Glauber dynamics of the hard-core gas on the honeycomb lattice with a site on every edge

Every site of the honeycomb lattice with a site on every edge (each corner site has 3 neighbours; each edge site has 2 neighbours) has a particle (●) or none (○). A configuration's weight has a factor 0 per bond with both ends occupied, 1/4 per particle on corner sites and 2 per particle on edge sites. At rate 1 each site is redrawn given the rest. Bound the generator's least nonzero decay rate Δ, for all large periodic systems whose sides are multiples of 6 cells.

All bounds and ranges are rounded outwards (lower limits down, upper ones up). The percentage width comes from the printed bounds.

Dobrushin's bound. A one-site difference between two coupled copies heals at rate 1. It spreads to a neighbour no faster than its influence, the total variation by which it changes that neighbour's law. So Δ ≥ 1 − Σ influence. Throughout, outside neighbours are treated as independent, even if shared or adjacent, which only adds cases. A site's law, as one neighbour (the partner) changes, with one row for each value of its odds:
other neighbours | odds ●:○ without the partner | P(●) if the partner is ●, ○ | influence
corner site:
●● | 0:1 | 0, 0 | 0
○○ | 1:4 | 0, 1/5 | 1/5
edge site:
● | 0:1 | 0, 0 | 0
○ | 2:1 | 0, 2/3 | 2/3
Here weighting corner and edge sites 29:13 multiplies each term by the neighbour's weight over the site's, and 1 − max((39/29)·2/3, (58/13)·1/5) gives Δ ≥ 3/29.

Pairs. Minus the generator is a sum H of projectors hₓ = 1 − (conditional average over site x), which commute unless adjacent, so H² ≥ H + Σ{h,h′} over bonds. Also {h,h′} ≥ −c(th + h′/t) for any t > 0, with c the two sites' maximal correlation given the rest. The largest distinct values:
their odds without each other | joint weights | c²
1:4, 2:1 | [[0,1], [8,4]] | 8²/(1·12·8·5) = 2/15
So c ≤ 0.3652. Then weighting corner and edge sites 11:9 multiplies each term by the neighbour's weight over the site's, and 1 − max((27/11)·0.3652, (22/9)·0.3652) gives Δ ≥ 0.1036.

Clusters. A semidefinite program shares the products in H² among the bonds and the connected sets of k sites, so that each set's Σb{h,h′} + Σah is ≥ 0 for every boundary. Then Δ ≥ 1 − Σa, summed over the sets that contain a site.
k | shapes | boundary cases | Δ ≥ (each a constant) | Δ ≥ (each a depends on the neighbours) | unknowns in the latter | seconds
2 | 1 | 3 | 0.105 | 0.105 | 2 | 0.01
3 | 2 | 11 | 0.367 | 0.367 | 10 | 0.02
4 | 2 | 15 | 0.483 | 0.483 | 16 | 0.05
5 | 3 | 25 | 0.542 | 0.542 | 31 | 0.09
Without the positive products of non-neighbours, k = 5 gives 0.217.

Upper bound. Δ ≤ ⟨H²⟩/⟨H⟩ for any test function. Take Σεₓuₓ, with u = 1, 0 on ●, ○ and ε alternating in sign, of size 4:1 on corner and edge sites. With dₓ = hₓuₓ, the ratio is 1 + 2Σ_bonds Re(ε*ε′)⟨dd′⟩/Σ_sites |ε|²⟨d²⟩. Each average lies between its extremes over all boundary conditions of a surrounding patch:
patch | ⟨d²⟩ corner | ⟨d²⟩ edge | ⟨dd′⟩ | Δ ≤
5 sites (0.01 s) | 0.0073 to 0.0702 | 0.187 to 0.221 | 0.0045 to 0.0411 | 0.926
10 sites (0.02 s) | 0.0074 to 0.0113 | 0.212 to 0.219 | 0.00473 to 0.00644 | 0.778
14 sites (0.03 s) | 0.0077 to 0.0104 | 0.216 to 0.219 | 0.00492 to 0.00644 | 0.762
20 sites (0.5 s) | 0.00774 to 0.00789 | 0.2169 to 0.218 | 0.005 to 0.00593 | 0.736
Per cell, the last is 1 + (−48·0.005)/(32·0.00789 + 3·0.218). So 0.542 ≤ Δ ≤ 0.736, a width of 26% of the upper bound.